Four electrons on a sphere

Four electrons move on a continuous sphere of radius R = 1 bohr. In units of R and ħ²/mR², and with angular momenta l, H = Σ½lᵢ² + ΣV over six pairs, with V = 1/r along the chord r. E is the lowest level of symmetry ¹F°.

Bounds are rounded outwards (lower ones down, upper ones up). Gaps come from the printed numbers.

Shells l = 0, 1, 2, 3, … have energies 0, 1, 3, 6, … This symmetry first occurs in the configuration s²pd, and has 1, 2, 3, 3, 1, 4, 10, … multiplets at kinetic energies 4, 6, 7, 8, 9, 10, 11, … So r ≤ 2 gives E ≥ 4 + 6 × 0.5 = 7.

In Legendre polynomials 1/r = ΣPₖ and r = 4/3 − (4/5)P₁ − (4/21)P₂ − (4/45)P₃ − … By exchange symmetry and angular momentum J, that state and the first of some other symmetries have these numbers of pairs.
pair | J | ⟨1/r⟩ = ⟨P₀⟩ + ⟨P₁⟩ + … | ⟨r⟩ | ¹F° | ³F° | ⁵Fᵉ | ³D°
s², symmetric | 0 | 1 | 4/3 | 1 | 1 | 0 | 0
sp, antisymmetric | 1 | 1 − 1/3 = 2/3 | 8/5 | 3/2 | 3/2 | 2 | 5/2
sp, symmetric | 1 | 1 + 1/3 = 4/3 | 16/15 | 1/2 | 1/2 | 0 | 1/2
sd, antisymmetric | 2 | 1 + 0 − 1/5 = 4/5 | 48/35 | 3/2 | 3/2 | 1 | 0
sd, symmetric | 2 | 1 + 0 + 1/5 = 6/5 | 136/105 | 1/2 | 1/2 | 0 | 0
p², antisymmetric | 1 | 1 + 0 − 1/5 = 4/5 | 48/35 | 0 | 0 | 1 | 3/2
p², symmetric | 2 | 1 + 0 + 1/25 = 26/25 | 232/175 | 0 | 0 | 0 | 3/2
pd, antisymmetric | 2 | 1 + 1/5 − 1/5 − 3/35 = 32/35 | 128/105 | 0 | 0 | 2/3 | 0
pd, antisymmetric | 3 | 1 − 2/5 + 2/35 − 3/245 = 158/245 | 1208/735 | 0 | 1 | 4/3 | 0
pd, symmetric | 3 | 1 + 2/5 + 2/35 + 3/245 = 72/49 | 736/735 | 1 | 0 | 0 | 0
For ¹F°, first order is 4 + 1 × (1.0000 + 1.0000 + 0.6667 + 1.2000 + 0.6000 + 1.4694), so E ≤ 9.937. Bazley's V ≥ Π(ΠV⁻¹Π)⁻¹Π, with Π projecting on this configuration, puts 1/⟨r⟩ for ⟨1/r⟩, giving 4 + 1 × (0.7500 + 0.9375 + 0.4688 + 1.0938 + 0.3860 + 0.9986) ≈ 8.635, but the untouched levels start at 6, so only that much is proved.

Projecting V + c on all products under a kinetic cut leaves the others above cut − 6c. For example 1/(V + 3.2) ≈ 0.245 − 0.0420P₁ − 0.0297P₂ − 0.0223P₃ − … Against Rayleigh–Ritz there, relative to the Coulomb shift 5.50:
cut | multiplets | c | lower | upper | gap | time
8 | 6 | 0 | 8.000 | 9.739 | 32% | 30 ms
11 | 14 | 0.2 | 9.163 | 9.614 | 8.2% | 50 ms
16 | 46 | 1 | 9.293 | 9.543 | 4.5% | 0.17 s
22 | 118 | 2 | 9.354 | 9.514 | 2.9% | 0.66 s
29 | 260 | 3.2 | 9.389 | 9.501 | 2.0% | 2.8 s
At the last cut c = 0 would give 9.337. Altogether 9.389 ≤ E ≤ 9.501. In the trial state's main configurations, the projected (and trial) state has weight 0.931 (0.916) in s²pd, 0.025 (0.029) in p³d, 0.020 (0.023) in spd², 0.007 (0.010) in s²df and 0.007 (0.008) in sp²f, and its pairs average P₁ ≈ −0.066 (−0.070), P₂ ≈ −0.044 (−0.050) and P₃ ≈ −0.009 (−0.013).

The same method encloses those other symmetries' lowest levels.
symmetry | first in | first order | lowest level | against E
³F° | s²pd | 4 + 1 × (1.0000 + 1.0000 + 0.6667 + 1.2000 + 0.6000 + 0.6449) ≈ 9.112 | [8.753, 8.829] | 0.560 to 0.748 below
⁵Fᵉ | sp²d | 5 + 1 × (1.3333 + 0.8000 + 0.8000 + 0.6095 + 0.8599) ≈ 9.403 | [9.3512, 9.3565] | 0.0325 to 0.1498 below
³D° | sp³ | 3 + 1 × (1.6667 + 0.6667 + 1.2000 + 1.5600) ≈ 8.093 | [7.712, 7.771] | 1.618 to 1.789 below